Ground state of 9 particles with the Riesz repulsion 1/r² in a hard-walled disc

9 identical classical particles are confined to the disc ρ ≤ 1 in 2 dimensions. Each of the 36 pairs adds v = 1/r², with r the straight-line distance. Enclose the lowest energy E₀ over all configurations.

Bounds, including the cost of any other n, are rounded outwards (lower ones down, upper ones up) after allowing for numerical error, which can move even a round value. Gaps come from the printed bounds.

The tangent in r² at r = 1.5 gives v ≥ 0.88888 − 0.19754r² (rounded outwards). All points lie in a ball of squared radius 1, so Σ_pairs r² ≤ 81, and E₀ ≥ 15.9. A regular 9-gon at ρ = 1 has the distances 0.684, 1.286, 1.732, 1.97. Unrounded, they give v = 2.1372, 0.60507, 0.33333, 0.25777, so E₀ ≤ 30.01.

The best of 600 numerical descents (8 mirror lines), with its particles grouped by ρ, and with distances and energies from the unrounded positions:
particles | ρ | azimuths φ (°) | nearest r | Σv within
1 | 0 | – | 1 | 0
8 | 1 | 0 45 90 135 180 225 270 315 | 0.765 | 21.0000
Pairs between rows add 8.0000. The total, verified and rounded up, gives E₀ ≤ 29.0001.

Let K(x, x′) = Σ_m K_m(ρ, ρ′) cos m(φ − φ′). If each K_m is a positive semidefinite form in a few functions of ρ, then Σ_ij K, with i = j included, is a sum of squares. Subtracting it and sharing the one-body terms among the pairs gives E₀ ≥ 36 min [v − 2K(x, x′) + W(x) + W(x′)] with W = −K(x, x)/8. With functions adapted to the trial configuration above, a semidefinite program picks K at sampled positions, and the minimum is then bounded rigorously on small cells that cover all positions. Its dual, the relaxed optimum, is a pair distribution that no configuration need have. The table gives its (uncertified) particle count and mean ρ in zones cut midway between the rows above, omitting zones with under 0.01 and merging neighbours whose means nearly coincide. Gaps are relative to 9a|v′(a)| = 30.8, with a = 0.765 the median nearest distance.
functions for m = 0, 1, … | relaxed optimum | lower bound | gap | seconds
2 1 1 | 9 at 1 | 21.21 | 25% | 6.7
3 2 1 1 1 | 9 at 1 | 27.49 | 4.9% | 4.8
4 3 2 2 1 1 1 1 | 1 at ≈0, 8 at 1 | 28.9979 | 0.0071% | 4.3

A harmonic costs nothing on a thin ring where its own sum vanishes. On the trial's largest row, the unrounded angles give Σ_ij cos m(φ − φ′) = 0 for m = 1 to 7. Most of the best kernel's gap of 0.0022 is lost in passing from sampled positions to whole cells.

The number n of particles with ρ < 0.5 is 1 in the trial and 1 in the best kernel's relaxed optimum. Once n is fixed, pairs with two, one or no particles there can have separate minima. For n = 1 a new kernel gives 8 × 0.8407373 + 28 × 0.7954454 ≥ 28.9983. One more kernel is made for n = 0 and one for n = 2 to 9 together (14 s in all), and each n takes the best bound from any kernel, the earlier ones included:
n | E, at least
0 | 29.9879
1 | 28.9983
2 | 31.2375
3 | 33.6017
4 to 9 | 35.7321
Every ground state thus has n = 1, and any other n costs at least 0.98 more. In all, 28.9983 ≤ E₀ ≤ 29.0001, a gap of 0.0058% against the tangent's 43%.